Young-diagram inequalities for an SU(5) strip with two sites and two triangles per cell

For each n ∈ ℤ, the sites aₙ and bₙ have five states (colours), P swaps two sites, and

H = Σₙ [P(aₙ, bₙ) + P(bₙ, aₙ₊₁) + 2 P(aₙ, aₙ₊₁) + P(aₙ, aₙ₊₂)].

Bound the ground-state energy per cell, e, in exact rationals.

Bounds are rounded outwards (lower ones down, upper ones up). The gap and percentages come from the printed bounds.

Averaged over n, let x = ⟨P(aₙ, bₙ) + P(bₙ, aₙ₊₁)⟩/2, y = ⟨P(aₙ, aₙ₊₁)⟩ and z = ⟨P(aₙ, aₙ₊₂)⟩, so that e = 2x + 2y + z. A block here is two groups of sites, with one coupling inside each and one between them. The sum P(A) of all swaps in a group equals Σ(column − row) over the boxes of its Young diagram, which has at most five rows and is written by row lengths. The swaps across are P(A; B) = P(A ∪ B) − P(A) − P(B), and α⊗β → γ gives the diagrams of A, B and A ∪ B. A block's lowest level, averaged over its images under the lattice's symmetries, is a linear inequality on the means, and a linear program combines these.

Single bonds give x ≥ −1, y ≥ −1 and z ≥ −1, so e ≥ −2 − 2 − 1 = −5. Such blocks of three, four or five gain nothing in x, y and z alone.

Blocks of six sites:
- P(a₁, b₁, b₂, a₃, a₄; a₂) is least for [2111]⊗[1] → [21111], at −9 + 5 = −4, so 2x + 2y + z ≥ −4 (the last optimum had −5).
Then e = (2x + 2y + z) ≥ −4. An optimal point is x = −4/5, y = −4/5, z = −4/5.

All two-group blocks of up to six among nine consecutive sites (ordered a₁, b₁, a₂, …), with 12 unknowns, stay at −4.

From above, take products of antisymmetrized blocks. A swap is −1 inside one, and between blocks its mean is the chance of equal colours. Periods of 1, 2, 3, 4 and 5 cells were searched.
- Single sites, repeated every three cells: give colour 1 to a₁, b₂, colour 2 to b₁, a₃ and colour 3 to a₂, b₃. Then x = 0, y = 0 and z = 0, so e ≤ 0.
- Pairs, repeated every four cells: antisymmetrize a₁a₂ in colours {1, 2} and a₃a₄ in colours {3, 4}; give colour 1 to b₃ and colour 5 to b₁, b₂, b₄. Then x = 0, y = (−2×1 + 2×0)/4 = −1/2 and z = 0, so e ≤ −1.
- Up to five sites, repeated every three cells: antisymmetrize a₂b₂a₃b₃a₄ in a singlet; give colour 1 to b₁. Then x = (2×1/5 − 4×1)/6 = −3/5, y = (1/5 − 2×1)/3 = −3/5 and z = (2×1/5 − 1)/3 = −1/5, so e ≤ −13/5 = −2.6.

Numerically, weighted clusters of 7 sites certify e ≥ −3.756 (0.2 s), and a matrix-product state of bond dimension 32 certifies e ≤ −2.894 (13 s). The gap between the rational bounds −4 and −13/5 is 1.40, about 36% of the best upper bound's depth below the infinite-temperature energy of 1.

The matrix-product state has x = −0.679, y = −0.690 and z = −0.158 (uncertified).

With coupling J on the x and z bonds, e = 2Jx + 2y + Jz. Other blocks then matter too:
- 2P(a₁, a₃; a₂) − P(a₁, a₃) is least for [11]⊗[1] → [111], at 2(−3 + 1) − (−1) = −3, tied with [2]⊗[1] → [21], so 4y − z ≥ −3.
- P(a₁, a₂, b₂, a₄, a₅; a₃) is least for [2111]⊗[1] → [21111], at −9 + 5 = −4, so x + 2y + 2z ≥ −4.
- 2P(a₁, a₂; b₁) − P(a₁, a₂) is least for [11]⊗[1] → [111], at 2(−3 + 1) − (−1) = −3, tied with [2]⊗[1] → [21], so 4x − y ≥ −3.
- P(a₁, a₂, b₂, b₃, a₅; a₃) is least for [2111]⊗[1] → [21111], at −9 + 5 = −4, so 2x + y + 2z ≥ −4.

J | optimal x, y, z | e ≥
0 to 1/8 | 0, −1, −1 | −2 − J
1/8 to 1 | −5/7, −13/14, −5/7 | −13/7 − (15/7)J
1 to 8 | −13/14, −5/7, −5/7 | −10/7 − (18/7)J